A lower bound from overlapping impurity models for a C₁₂H₁₂ non-Kekulé diradical with one pentagon in the Hubbard model

The molecule is C₁₂H₁₂, with the SMILES [CH2]C1=CC(C([CH2])=CC=C)=CC1=C. Its 12 carbons, numbered in that order, have one π orbital each, and the 12 bonds are 1–2–3–4–5–6, 7–8–9, 10–11–12, 2–11, 4–10 and 5–7. The Hamiltonian is H = −t Σ hᵢⱼ + U Σ nᵢ↑nᵢ↓, where hᵢⱼ = Σσ (c†ᵢσ cⱼσ + h.c.) hops along a bond. Here t = 1 and U = 2, so energies are in units of t.

We bound E₀, the lowest energy of this finite lattice model with 12 π electrons, by writing H as small impurity models plus free electrons.

Bounds are rounded outwards (lower ones down, upper ones up). Gaps and their percentages come from the printed numbers.

The Hückel levels are −2.340, −1.830, −1.261, −1, −0.706, 0 (twice), 0.486, 1, 1.519, 2 and 2.131, so 12 free electrons leave an open shell, with two in the two orbitals at 0. The best determinant found, which breaks spin symmetry with |n↑ − n↓| up to 0.65, gives −8.812 and a Lanczos vector of spin 0 over 853,776 determinants gives E₀ ≤ −9.524. The difference, 0.712, serves as the correlation energy.

Let P be the spin-summed density matrix of free electrons at a temperature τ. For τ = 0.3, the best of seven tried for single atoms, the chemical potential is −0.03 and the occupations, each rounded from its full value, are over 1.99 (×2), 1.97, 1.93, 1.81, 0.96 (×2), 0.31, 0.06, 0.01 and under 0.01 (×2). In P, atom i is tied to just one other orbital, its bath fᵢ ∝ Σ Pᵢⱼcⱼ over j ≠ i. Since 2n↑n↓ = (n − 1)² + (n − 1), we take from H, for each atom, the two-orbital piece (nᵢ − 1)² − vΣσ(c†ᵢσfᵢσ + h.c.) + a(nᵢ − 1) + b(Σσ f†ᵢσfᵢσ − 1), with fᵢ normalized. What remains has no interaction, and the lowest energies of all the parts add up to a lower bound, although the fᵢ overlap. A piece's lowest energy is taken over all electron numbers. Below, fᵢ is row i of 100P, rounded and without its smallest entries, for the first of the equivalent atoms; v, a and b are tuned; and the slack is the piece's mean in the symmetry-averaged trial state less its bound.

atoms | fᵢ ∝ | v | a | b | energy ≥ | slack
1, 12 | 68c₂ − 17c₁₂ − 16c₄ − 12c₁₀ + 6c₆ + 4c₃ + 4c₇ + 4c₁₁ | 0.24 | −0.06 | −0.15 | −0.2006 | 0.084
2, 11 | 68c₁ + 53c₃ + 39c₁₁ − 11c₁₀ − 6c₄ − 6c₅ + 4c₁₂ | 0.67 | 0.09 | 0.08 | −0.9303 | 0.057
3, 10 | 57c₄ + 53c₂ − 14c₆ − 12c₁₂ − 11c₁₁ − 9c₇ − 8c₁₀ + 4c₁ + 4c₉ | 0.35 | −0.02 | 0.05 | −0.3610 | 0.126
4 | 57c₃ + 57c₁₀ + 40c₅ − 16c₁ − 16c₁₂ − 7c₈ − 6c₂ − 6c₁₁ | 0.44 | −0.02 | 0 | −0.5122 | 0.073
5 | 68c₆ + 52c₇ + 40c₄ − 16c₉ − 6c₂ − 6c₁₁ | 0.6 | 0.03 | 0.01 | −0.8001 | 0.057
6 | 68c₅ − 16c₈ − 14c₃ − 14c₁₀ + 6c₁ + 6c₁₂ | 0.21 | 0 | −0.03 | −0.1531 | 0.092
7 | 59c₈ + 52c₅ − 9c₃ − 9c₁₀ + 4c₁ + 4c₁₂ | 0.3 | 0 | −0.01 | −0.2811 | 0.127
8 | 74c₉ + 59c₇ − 16c₆ − 7c₄ | 0.68 | −0.01 | 0 | −0.9491 | 0.044
9 | 74c₈ − 16c₅ + 4c₃ + 4c₁₀ | 0.24 | 0 | 0.02 | −0.1932 | 0.088

The 12 pieces add up to at least −5.8726. H's one-body matrix less theirs has eigenvalues e = −1.3648, −0.7626, −0.2416, −0.0815, −0.0004, 0.0014, 0.0034, 0.0037, 0.1346, 0.5140, 0.7126 and 1.1112, and the remainder is Σ e(n − 1) over those orbitals. With 12 electrons Σ e(n − 1) is at least −4.930, so E₀ ≥ −4.93 − 5.8726 = −10.8026. The 12 pieces' slacks add up to 1.015, which is 79% of the 1.2786 between this and the upper bound.

With P unrounded, τ sets how far the baths reach. A piece can also be a bond with its baths (orthogonalized to it and each other), any one-body terms and tuned shares of U. Each bound is found and verified in about 0.2 s for atoms and 0.9 s for bonds, and gaps are shares of the correlation energy.

τ | neighbours' share of Σ Pᵢⱼ², i ≠ j | E₀ ≥ from 12 atoms | gap | E₀ ≥ from 12 bonds | gap
0.1 | 90% | −10.932 | 198% | −10.091 | 80%
0.2 | 91% | −10.855 | 187% | −10.056 | 75%
0.3 | 93% | −10.775 | 176% | −10.012 | 69%
0.5 | 97% | −10.789 | 178% | −9.964 | 62%
0.7 | 98% | −10.904 | 194% | −9.978 | 64%
1 | 99% | −11.041 | 213% | −10.026 | 71%
2 | 99.9% | −11.232 | 240% | −10.100 | 81%

At τ = 0.5, the 16 connected triples with their baths (up to six orbitals, 42 s) give E₀ ≥ −9.726, a gap of 28%. Without baths, the bounds and gaps are −14.246 (663%) for atoms, −12.694 (445%) for bonds, −11.244 (242%) for triples and −10.241 (101%) for connected sets of four. At best, −9.726 ≤ E₀ ≤ −9.524. At other U, the best of those temperatures give:

U | best determinant | E₀ ≤ | τ | E₀ ≥ from atoms | gap | τ | E₀ ≥ from bonds | gap
0.5 | −12.850 | −12.903 | 0.2 | −13.261 | 675% | 0.1 | −13.016 | 213%
1 | −11.449 | −11.655 | 0.2 | −12.323 | 324% | 0.2 | −11.897 | 117%
4 | −5.237 | −6.559 | 0.7 | −8.391 | 139% | 1 | −7.148 | 45%
8 | −2.718 | −3.762 | 2 | −5.408 | 158% | 2 | −4.249 | 47%